Three different atoms in a one-dimensional trap

Atoms A, B and C of masses 1, 1 and 1 move on a continuous line, each in a harmonic trap with ħ = ω = 1. Pairs repel by gδ(x − x′), with g(AB) = 3, g(AC) = 10 and g(BC) = 5. E is the second level of even parity of the internal motion, without the centre of mass's ½.

Bounds are rounded outwards (lower ones down, upper ones up). Gaps come from the printed numbers.

In mass-scaled coordinates this is a plane oscillator, where a pair of reduced mass μ makes a δ line of strength γ = g√μ: 3√(1/2) = 2.1213 for AB, 10√(1/2) = 7.0711 for AC and 5√(1/2) = 3.5355 for BC. Each ordering fills a wedge of angle φ, with cos²φ = (1/2) × (1/2)/1² = 1/4 (60.00°) for BAC, cos²φ = (1/2) × (1/2)/1² = 1/4 (60.00°) for ABC and cos²φ = (1/2) × (1/2)/1² = 1/4 (60.00°) for ACB. Free levels are 1, 3, 3, 3, 5, 5, 5, 5, …, and hard cores on all three pairs give 1 + 180°/60.00° in ABC, so 3 ≤ E ≤ 4.

In the free states with (2, 0), (1, 1) and (0, 2) quanta along and across AB, √π V = 2.1213 × [[1, 0, 0], [0, 0, 0], [0, 0, 1/2]] + 7.0711 × [[11/32, −0.0765, 9/32], [−0.0765, 9/16, 0.3827], [9/32, 0.3827, 19/32]] + 3.5355 × [[11/32, 0.0765, 9/32], [0.0765, 9/16, −0.3827], [9/32, −0.3827, 19/32]] ≈ [[5.767, −0.270, 2.983], [−0.270, 5.966, 1.353], [2.983, 1.353, 7.358]], with eigenvalues 3.084, 6.136 and 9.871, so first order estimates 3 + 3.084/√π = 4.740, beyond even the hard-core value.

Weinstein weakens each line by letting it act on only n Hermite modes. With G their free resolvent, each negative eigenvalue of 1/γ + G(ε) is a level lifted above ε. Take ε = 3.28 and the mode exp(−x²/2), which leaves 2.78 for the motion across. On one line G = Γ(−1.14)/2Γ(−0.64) = −0.8945. Between lines √π G = Σⱼ C(2j, j) 4⁻ʲ cos²ʲφ/(2j + 1 − ε):
AB and AC: −1/2.28 − (1/8)/0.28 + (3/128)/1.72 + (5/1024)/3.72 + 0.00107/5.72 + …, so the whole series gives G = −0.4908
AB and BC: −1/2.28 − (1/8)/0.28 + (3/128)/1.72 + (5/1024)/3.72 + 0.00107/5.72 + …, so G = −0.4908
AC and BC: −1/2.28 − (1/8)/0.28 + (3/128)/1.72 + (5/1024)/3.72 + 0.00107/5.72 + …, so G = −0.4908.
On AB, AC and BC, 1/γ + G = [[0.4714 − 0.8945, −0.4908, −0.4908], [−0.4908, 0.1414 − 0.8945, −0.4908], [−0.4908, −0.4908, 0.2828 − 0.8945]], with eigenvalues −1.59, −0.196 and −0.0022. Of four free levels under 3.28, one can stay, so E ≥ 3.28. At 3.33, [[−0.260, −0.447, −0.447], [−0.447, −0.590, −0.447], [−0.447, −0.447, −0.449]] lifts two of four, too few.

Rayleigh–Ritz with polynomials in each wedge's polar coordinates gives upper bounds. Gaps are relative to the shift from 3, about 0.712.
n | trial functions | lower | upper | gap | time
1 | hard cores | 3.28 | 4.00 | 101% | 0.12 s
2 | 19 | 3.711 | 3.761 | 7.0% | 0.13 s
4 | 61 | 3.711489 | 3.711532 | 0.0060% | 0.15 s
8 | 127 | 3.7115150 | 3.7115212 | 0.00087% | 0.21 s
16 | 271 | 3.7115195 | 3.7115212 | 0.00024% | 0.45 s
32 | 433 | 3.71152066 | 3.71152116 | 7.0×10⁻⁵% | 1.1 s
So 3.71152066 ≤ E ≤ 3.71152116. Eight modes give 3.620 without AB (whose trial ⟨V⟩ is 0.081), 3.448 without AC (whose trial ⟨V⟩ is 0.008) and 3.481 without BC (whose trial ⟨V⟩ is 0.145).

The same methods enclose the other low levels of this symmetry.
level | free | bounds (lower at n = 8) | all cores hard
lowest | 1 | [3.0740, 3.0752] | 1 + 180°/60.00° ≈ 4.000 in BAC
third | 3 | [3.847395, 3.847399] | 1 + 180°/60.00° ≈ 4.000 in ACB
fourth | 3 | [4.9442, 4.9485] | 3 + 180°/60.00° ≈ 6.000 in BAC
fifth | 5 | [5.654647, 5.654673] | 3 + 180°/60.00° ≈ 6.000 in ABC
sixth | 5 | [5.817256, 5.817269] | 3 + 180°/60.00° ≈ 6.000 in ACB

Scaling all couplings:
g(AB), g(AC), g(BC) | lower at n = 16 | upper
0.3, 1, 0.5 | 3.1567655 | 3.1567660
1.5, 5, 2.5 | 3.5261741 | 3.5261770
6, 20, 10 | 3.8427881 | 3.8427887
30, 100, 50 | 3.9669528 | 3.9669529